Quantum bond vibrations in a C₂₂H₁₆ skeleton with two six-membered rings and two eight-membered rings

In a Su–Schrieffer–Heeger model without Coulomb terms, 22 π electrons in all, each of spin ½, move on 22 carbon atoms, bonded along 1–2–3–4–5–6–7–8–9–10–11–12–13–14–9, 1–22–21–6, 5–10, 12–20–19–18–17–16–15–13. The one-electron matrix h has −t on each of the 25 bonds, and each t is the coordinate of its own untruncated oscillator, with the potential (t − 1)²/κ and the quantum ω. In units of an unstrained bond's hopping, κ = 1 and ω = 0.1. Enclose the ground energy E, counted from the free oscillators' zero-point energy.

Bounds are rounded outwards (lower ones down, upper ones up), and both terms of a bond's energy are rounded so as to lower it. The tables' gaps come from the printed numbers.

At t = 1, det(x + h) = x²² − 25x²⁰ + 266x¹⁸ − 1581x¹⁶ + 5782x¹⁴ − 13477x¹² + 19984x¹⁰ − 18153x⁸ + 9212x⁶ − 2102x⁴ + 101x² − 1. The occupied Hückel levels are −2.472, −2.153, −1.835, −1.635, −1.568, −1.483, −1.326, −1.084, −0.750, −0.215, −0.116, which give −29.274. A Lewis structure that doubles 1–22, 2–3, 4–5, 6–21, 7–8, 9–14, 10–11, 12–20, 13–15, 16–17, 18–19, at t = 2, gives E ≤ −11·3 = −33.

At any geometry the electrons' energy is at least −tr|X|, with X = h − μ, and tr|X| ≤ tr(A + XA⁻¹X)/2 for every matrix A > 0. That is quadratic in the t's, so H lies above a set of softened harmonic oscillators. For μ = 0 and a diagonal A, each atom adds −A/2. A bond gains −ct², with c the mean of 1/A on its two atoms, and its ground energy is −c/(1 − κc) + (ω/2)(√(1 − κc) − 1).
A = 2.5, as in McClelland's bound, gives E ≥ −22·1.25 − 25(0.6667 + 0.0113) = −44.45. Better, take A = 2.4 on the 16 atoms with two bonds and 2.8 on the six atoms with three bonds:
eleven bonds of type 2–2: c = 5/12, 1 − κc = 7/12, energy −0.7143 − 0.0119
ten bonds of type 2–3: c = 65/168, 1 − κc = 103/168, energy −0.6311 − 0.0109
four bonds of type 3–3: c = 5/14, 1 − κc = 9/14, energy −0.5556 − 0.01
So E ≥ −(16·2.4 + 6·2.8)/2 − 11·0.7262 − 10·0.642 − 4·0.5656 = −44.2706.

From above, relaxing the bonds to t = 1 + κp, with p the bond order, moves the levels to −3.85, −3.35, −2.94, −2.63, −2.53, −2.39, −2.08, −1.73, −1.30, −0.72, −0.59, at an elastic cost of 9.630. From the unrounded levels, that determinant gives E ≤ −38.605, and mixing in states with one phonon and one electron–hole pair gives E ≤ −38.704 (60 ms). The unrounded levels' HOMO–LUMO gap goes from 0.232 to 1.186. The tables give upper minus lower bound relative to the upper bound's gain over Hückel, here 9.430. The choice A = |X|, with μ at the Fermi level, makes the inequality exact at one geometry. At the relaxed one its diagonal is 2.11, 2.12, 2.12, 2.10, 2.33, 2.38, 2.16, 2.12, 2.46, 2.44, 2.07, 2.42, 2.42, 2.07, 2.09, 2.14, 2.12, 2.11, 2.14, 2.09, 2.09, 2.13. The first two rows are worked above, and each later bound is a separate certificate with a full matrix A.
A | E ≥ | gap
a number | −44.45 | 61%
by number of bonds | −44.2706 | 59%
|X| with every t ≈ 1.58 | no bound: the oscillators are unstable | undefined
|X| at the relaxed geometry | −39.124 | 4.5%
optimized (40 ms) | −39.114 | 4.3%

At the relaxed geometry the comparison potential touches the true one and is convex, so for classical nuclei that geometry is the global minimum (to 10⁻⁶ in energy). The optimized A leaves frequencies of 0.24 to 0.80 times ω. Against the determinant it loses 0.509, 1.9% of that in the potential's minimum and 98.1% in zero-point energy, while the phonon admixture gains 0.099. Uncertified:
bonds | Hückel p | relaxed t | mean t in the lower bound
1–2 | 0.77 | 1.90 | 1.83
1–22 | 0.47 | 1.31 | 1.37
2–3 | 0.48 | 1.32 | 1.37
3–4 | 0.78 | 1.90 | 1.84
4–5 | 0.42 | 1.30 | 1.35
5–6 | 0.54 | 1.65 | 1.60
5–10 | 0.57 | 1.56 | 1.54
6–7 | 0.62 | 1.59 | 1.58
6–21 | 0.40 | 1.29 | 1.34
7–8 | 0.66 | 1.71 | 1.71
8–9 | 0.60 | 1.57 | 1.55
9–10 | 0.47 | 1.54 | 1.52
9–14 | 0.53 | 1.50 | 1.51
10–11 | 0.54 | 1.50 | 1.51
11–12, 13–14 | 0.69 | 1.76 | 1.72
12–13 | 0.44 | 1.46 | 1.46
12–20 | 0.45 | 1.32 | 1.35
13–15 | 0.46 | 1.32 | 1.35
15–16 | 0.75 | 1.88 | 1.84
16–17, 18–19 | 0.52 | 1.35 | 1.39
17–18 | 0.72 | 1.87 | 1.83
19–20 | 0.75 | 1.88 | 1.85
21–22 | 0.79 | 1.90 | 1.85

one change | range of relaxed t | E ≥, relaxed A | E ≥, optimized A | E ≤ | gap
ω = 0.03 | as above | −38.762 | −38.761 | −38.636 | 1.3%
ω = 0.3 | as above | −40.159 | −40.075 | −38.872 | 13%
ω = 0.5 | as above | −41.194 | −40.969 | −39.015 | 20%
ω = 1 | as above | −43.782 | −42.989 | −39.301 | 37%
κ = 0.1 | 1.04 to 1.08 | −30.273 | −30.270 | −30.191 | 8.6%
κ = 0.2 | 1.07 to 1.17 | −31.263 | −31.256 | −31.114 | 7.7%
κ = 0.3 | 1.11 to 1.25 | −32.246 | −32.237 | −32.043 | 7.0%
κ = 1.2 | 1.33 to 2.10 | −41.107 | −41.097 | −40.647 | 4.0%
κ = 1.5 | 1.39 to 2.39 | unstable | −44.090 | −43.589 | 3.5%